Closed walks for free fermions on an infinite decorated chain of three sites per cell

Each site has one fermion mode, and the number of particles is free. H is the sum of h over all shifts of the site numbers by multiples of 3. Enclose the ground-state energy per cell, e₀, for
  (a) h = (−c₁†c₂ − c₁†c₃ + c₁†c₅ − c₂†c₄ − c₂†c₅ + c₃†c₆ + h.c.)
  (b) h = (−2c₁†c₂ − c₁†c₃ − c₁†c₅ − 2c₂†c₄ − c₂†c₅ − 2c₃†c₆ + h.c.) − c₁†c₁ + c₂†c₂ + c₃†c₃
  (c) h = (c₁†c₂ − c₁†c₃ + c₁†c₅ − c₂†c₄ + c₂†c₅ − 2c₃†c₆ + h.c.)

Bounds, including intermediate ones, are rounded outwards (lower ones down, upper ones up). Percentages come from the rounded numbers as printed.

(a) Let T be the one-particle matrix, with traces per cell. Filling its negative levels gives e₀ = (tr T − S)/2, with S = tr |T|. S is bounded through the traces of powers of T, which are sums over closed walks. Here tr T = 0. Applied to each site's unit vector, T, T² and T³ give the nonzero amplitudes (with × marking repeats)
  site 1: {−1 ×3, 1}, {−1 ×5, 1 ×3, 4}, {−6 ×3, −1 ×2, 1 ×2, 6}
  site 2: {−1 ×4, 1}, {−1 ×2, 1 ×5, 5}, {−7 ×2, −6 ×2, 1 ×2, 6}
  site 3: {−1, 1 ×2}, {−1 ×3, 1 ×4, 3}, {−6, 1 ×2, 5 ×2}
Their squared norms add up to tr T² = 4 + 5 + 3 = 12, tr T⁴ = 24 + 32 + 16 = 72 and tr T⁶ = 148 + 208 + 88 = 444. By Hölder's inequality, √((tr T²)³/tr T⁴) ≤ S ≤ √(n tr T²) for n sites. That is √(12³/72) ≤ S ≤ √(3·12), or 4.8989 ≤ S ≤ 6.

By the rows' sums of absolute values, every level has a size x between 0 and 5. Sum over the levels a polynomial that is nonnegative there, and whose only odd power is x:
  (x − 2)²(5 − x)(x + 9) = −x⁴ + 57x² − 196x + 180, so S ≤ (−72 + 57·12 + 180·3)/196 = 288/49 ≤ 5.8776
  (x² − 4x + 3)²(x² + 8x + 19) = x⁶ − 23x⁴ + 235x² − 384x + 171, so S ≤ (444 − 23·72 + 235·12 + 171·3)/384 = 707/128 ≤ 5.5235
  x(2x − 5)²(5 − x)(8x² + 80x + 225) = −32x⁶ + 1300x⁴ − 18125x² + 28125x, so S ≥ (32·444 − 1300·72 + 18125·12)/28125 ≥ 4.9105
Finally, e₀ = −S/2.

Hence −2.7618 ≤ e₀ ≤ −2.4552, a gap of 12% of the upper bound's depth below the spectrum's mean (at 0). A grid of wavevectors gives −2.577 (uncertified).

(b) Here tr T = 1. Applied to each site's unit vector, T, T² and T³ give the nonzero amplitudes
  site 1: {−2 ×2, −1 ×3}, {1, 2 ×7, 3, 6 ×2, 11}, {−41, −39, −29, −23, −19 ×3, −16, −11, −8 ×2, −6 ×3, −4 ×2, −3, −2 ×2}
  site 2: {−2 ×2, −1 ×3, 1}, {1 ×2, 2 ×5, 3 ×3, 4 ×2, 12}, {−41, −39, −29, −22 ×2, −16, −11, −8, −7 ×3, −6 ×2, −5 ×3, −4, −3 ×2}
  site 3: {−2 ×2, −1, 1}, {−4 ×2, 1, 2 ×4, 4 ×2, 10}, {−34 ×2, −19, −8 ×2, −7, −6 ×3, −5, −4 ×3, −3, 12 ×2, 26}
So tr T² = 11 + 12 + 10 = 33, tr T⁴ = 231 + 225 + 181 = 637 and tr T⁶ = 6317 + 5780 + 4004 = 16101. By Hölder's inequality, √(33³/637) ≤ S ≤ √(3·33), or 7.5110 ≤ S ≤ 9.9499.

Now x ≤ 8:
  (x − 3)²(8 − x)(x + 14) = −x⁴ + 139x² − 726x + 1008, so S ≤ (−637 + 139·33 + 1008·3)/726 = 317/33 ≤ 9.6061
  (x² − 8x + 14)²(x² + 16x + 78) = x⁶ − 86x⁴ + 3788x² − 14336x + 15288, so S ≤ (16101 − 86·637 + 3788·33 + 15288·3)/14336 ≤ 9.2207
  x(x − 4)²(8 − x)(x² + 16x + 72) = −x⁶ + 104x⁴ − 3712x² + 9216x, so S ≥ (16101 − 104·637 + 3712·33)/9216 ≥ 7.8503
Finally, e₀ = (1 − S)/2.

Hence −4.1104 ≤ e₀ ≤ −3.4251, a gap of 17% of the upper bound's depth below the spectrum's mean (at 1/2). A grid of wavevectors gives −3.983.

(c) Here tr T = 0. Applied to each site's unit vector, T, T² and T³ give the nonzero amplitudes
  site 1: {−1 ×2, 1 ×2}, {−1 ×3, 1 ×3, 2 ×2, 4}, {−12, −6, −3 ×2, −1 ×2, 6 ×2}
  site 2: {−1, 1 ×4}, {−1 ×3, 1 ×4, 5}, {−6, −1 ×3, 1 ×3, 6 ×2, 7 ×2}
  site 3: {−2 ×2, −1}, {−1 ×2, 1, 2 ×2, 4 ×2, 9}, {−28 ×2, −12, −8 ×2, −3 ×2, −1, 1 ×3}
So tr T² = 4 + 5 + 9 = 18, tr T⁴ = 30 + 32 + 124 = 186 and tr T⁶ = 272 + 212 + 1862 = 2346. By Hölder's inequality, √(18³/186) ≤ S ≤ √(3·18), or 5.5995 ≤ S ≤ 7.3485.

Now x ≤ 5:
  (x − 2)²(5 − x)(x + 9) = −x⁴ + 57x² − 196x + 180, so S ≤ (−186 + 57·18 + 180·3)/196 = 345/49 ≤ 7.0409
  (x² − 5x + 5)²(x² + 10x + 30) = x⁶ − 35x⁴ + 575x² − 1250x + 750, so S ≤ (2346 − 35·186 + 575·18 + 750·3)/1250 = 6.7488
  x(x − 3)²(5 − x)(11x² + 121x + 384) = −11x⁶ + 518x⁴ − 9531x² + 17280x, so S ≥ (11·2346 − 518·186 + 9531·18)/17280 = 1403/240 ≥ 5.8458
Finally, e₀ = −S/2.

Hence −3.3744 ≤ e₀ ≤ −2.9229, a gap of 15% of the upper bound's depth below the spectrum's mean (at 0). A grid of wavevectors gives −3.196.